Inner projections for two electrons on a 4-sphere

Two electrons on the surface of a 4-sphere in ℝ⁵ have H = −½(∇₁² + ∇₂²) + V, with V = 20/r along the chord r, for unit radius. For a radius of 20 bohr the energy is E/400 hartree. E is the second level of symmetry ³P°, whose states are functions of r times z₁ − z₂.

Bounds are rounded outwards (lower ones down, upper ones up). Gaps come from the printed numbers.

Write the state as f(r) times the free state with orbital momenta 0 and 1. On f, H = 2 + K + V, and means ⟨…⟩ have the weight r⁵(4 − r²) on [0, 2]. Here Krᵏ = ¼k(k + 8) rᵏ − k(k + 4) rᵏ⁻², so Kr = −5/r + (9/4)r and Kr² = −12 + 5r². Its levels are 0, 5, 12, 21, 32, … ⟨Krᵏ⟩ = 0 and ⟨r⟩ = 32/21 give ⟨r⁻¹⟩ = 24/35, ⟨r²⟩ = 12/5, ⟨r³⟩ = 128/33, ⟨r⁴⟩ = 32/5 and ⟨r⁵⟩ = 1536/143.

Schwarz's inequality gives V ≥ |g⟩⟨g|/⟨g²/V⟩ for any g. Choosing g = (K − ε)f makes this weaker repulsion solvable: it lifts as many of K's levels above ε as the quadratic form G = ⟨fg⟩ + ⟨g²/V⟩ has negative directions. Try f = 1 − (5/12)r², with Kf = 5 − (25/12)r² and 1/V = r/20:
⟨f²⟩ = ⟨1 − (5/6)r² + (25/144)r⁴⟩ = 1 − 2 + 10/9 = 1/9
⟨rf²⟩ = ⟨r − (5/6)r³ + (25/144)r⁵⟩ = 32/21 − 320/99 + 800/429 = 128/819.
So G = (32/4095)(ε − 5)² − (1/9)(ε − 5), negative from 5.000 to 19.219. K's next level is 12, so this proves only E − 2 ≥ 12.

At ε = 19.58, two of three levels must be lifted:
f = 1 − 1.31r + 0.4186r²
g = 6.55/r − 24.6032 + 22.7023r − 6.103188r²
⟨fg⟩ ≈ −0.02689
⟨g²/V⟩ ≈ 0.01558;
f = 1 − 1.933r + 0.7945r²
g = 9.665/r − 29.114 + 33.49889r − 11.58381r²
⟨fg⟩ ≈ −0.205817
⟨g²/V⟩ ≈ 0.205791.
G ≈ [[−0.01131, −1.23×10⁻⁵], [−1.23×10⁻⁵, −0.000026]] is negative definite, so E − 2 ≥ 19.58. Bazley's projection on 2, 3, 4, 8 and 16 of K's eigenfunctions gives 12.605, 19.7239, 19.725134, 19.725158 and 19.72516896.

Building f from the first n of 1, r, r², …, with Rayleigh–Ritz in the same, encloses E − 2. Gaps are relative to V's shift of this level, about 14.7.
n | lower | upper | gap | time
3 | 19.58 | 20.16 | 3.9% | 20 ms
4 | 19.720 | 19.745 | 0.17% | 10 ms
6 | 19.72516920 | 19.72516985 | 4.4×10⁻⁶% | 20 ms
8 | 19.72516961070 | 19.72516961071 | 6.8×10⁻¹¹% | 30 ms
So 21.72516961070 ≤ E ≤ 21.72516961071.